Replacing the long-range repulsion in an eight-dot piece of the triangular lattice by a short-range lower bound

The dots, with one orbital each, lie on a triangular grid:

   1   2   3
 4   5   6   7
       8

The 13 nearest-neighbour bonds are 1–2–3, 4–5–6–7, 1–4, 1–5, 2–5, 2–6, 3–6, 3–7, 5–8 and 6–8. The Hamiltonian is H = −t Σ hᵢⱼ + U Σ nᵢ↑nᵢ↓ + Σ Vᵢⱼnᵢnⱼ, where hᵢⱼ = Σσ (c†ᵢσ cⱼσ + h.c.) hops along a bond. Here t = 1 and U = 4, so energies are in units of t. The last sum has each pair of dots once. At r spacings apart, Vᵢⱼ is 2/r rounded to 0.01.

E₀ is the lowest energy of this finite extended Hubbard model with seven electrons. How much of the repulsion can a short-range model keep, while staying below it as an operator?

Bounds are rounded outwards (lower ones down, upper ones up), and the uniform repulsion W is rounded down. Errors come from the printed numbers.

Up to one-body terms the repulsion is ½Σᵢⱼ Vᵢⱼnᵢnⱼ, with Vᵢᵢ = U. Its rows for inequivalent dots are:
dot 1: 4.00, 2.00, 1.00, 2.00, 2.00, 1.15, 0.76, 1.00
dot 2: 2.00, 4.00, 2.00, 1.15, 2.00, 2.00, 1.15, 1.15
dot 4: 2.00, 1.15, 0.76, 4.00, 2.00, 1.00, 0.67, 1.15
dot 5: 2.00, 2.00, 1.15, 2.00, 4.00, 2.00, 1.00, 2.00
dot 8: 1.00, 1.15, 1.00, 1.15, 2.00, 2.00, 1.15, 4.00

Put xᵢ = nᵢ − ρᵢ, with ρ = (0.85, 0.71, 0.85, 1.12, 0.49, 0.49, 1.12, 1.37) rounded from the symmetry-averaged density of H's numerical ground state, so that Σxᵢ = 0; all eigenvalues below are on such neutral vectors. If V − W is positive semidefinite on them, dropping ½x·(V − W)x can only lower the energy. This is Onsager's argument, and it leaves the repulsion W and a one-body potential. The simpler model's ground state, tried in the full H, also gives an upper bound. A uniform on-site W can be as large as V's least eigenvalue, 1.323, whose charge pattern is (0.38, −0.65, 0.38, −0.24, 0.27, 0.27, −0.24, −0.16). With W = 1.32, the dropped term's mean in H's numerical ground state is spread over V's eigenvectors as follows.

eigenvalue v | ⟨x²⟩ along it | ½(v − 1.32)⟨x²⟩
1.323 | 0.5486 | 0.001
1.424 | 0.4106 | 0.021
1.753 | 0.5238 | 0.113
1.915 | 0.5342 | 0.159
2.798 | 0.3034 | 0.224
3.487 | 0.2466 | 0.267
4.992 | 0.1456 | 0.267

A small semidefinite program then chooses, for each of two ranges, a W that is positive semidefinite on neutral vectors and makes that mean nearly least, and V − W ⪰ 0 is checked exactly after rounding. The table has one entry of each symmetry class where some W isn't 0.

dot or pair | V | W on-site | W up to one bond
1 | 4.00 | 1.64 | 2.88
2 | 4.00 | 0.55 | 1.97
4 | 4.00 | 1.76 | 3.07
5 | 4.00 | 1.34 | 2.63
8 | 4.00 | 2.16 | 2.23
1–2 | 2.00 | 0 | 0.51
1–4 | 2.00 | 0 | 1.07
1–5 | 2.00 | 0 | 0.79
2–5 | 2.00 | 0 | 0.45
4–5 | 2.00 | 0 | 0.91
5–6 | 2.00 | 0 | 0.67
5–8 | 2.00 | 0 | 0.70

Each interacting model's energy is certified by Cholesky factorization in every spin sector, in about 2.6 s. The best determinant found gives 20.353, which is 0.365 above the last row's upper bound. Errors are measured from that bound, as shares of this correlation energy.

W | largest eigenvalue of V − W | dropped term's mean in H's state | Σ⟨nᵢ↑nᵢ↓⟩ in the simpler model | E₀ ≥ | E₀ ≤ | lower bound's error
none (Hartree) | 4.99 | 2.844 | 1.62 | 16.575 | 20.863 | 935%
uniform on-site | 3.67 | 1.052 | 1.39 | 18.818 | 20.134 | 321%
on-site | 3.35 | 0.777 | 1.35 | 19.122 | 20.094 | 237%
up to one bond | 0.93 | 0.195 | 1.28 | 19.784 | 19.997 | 56%
all of V | 0.00 | 0.000 | 1.27 | 19.987 | 19.988 | –

Cutting V off in the fluctuations x, while keeping the one-body potential, isn't safe. Taking U alone or U and the bonds' Vᵢⱼ as W leaves least eigenvalues of −2.68 and −2.53 in V − W, and gives energies of about 22.259 and 20.037, both above E₀.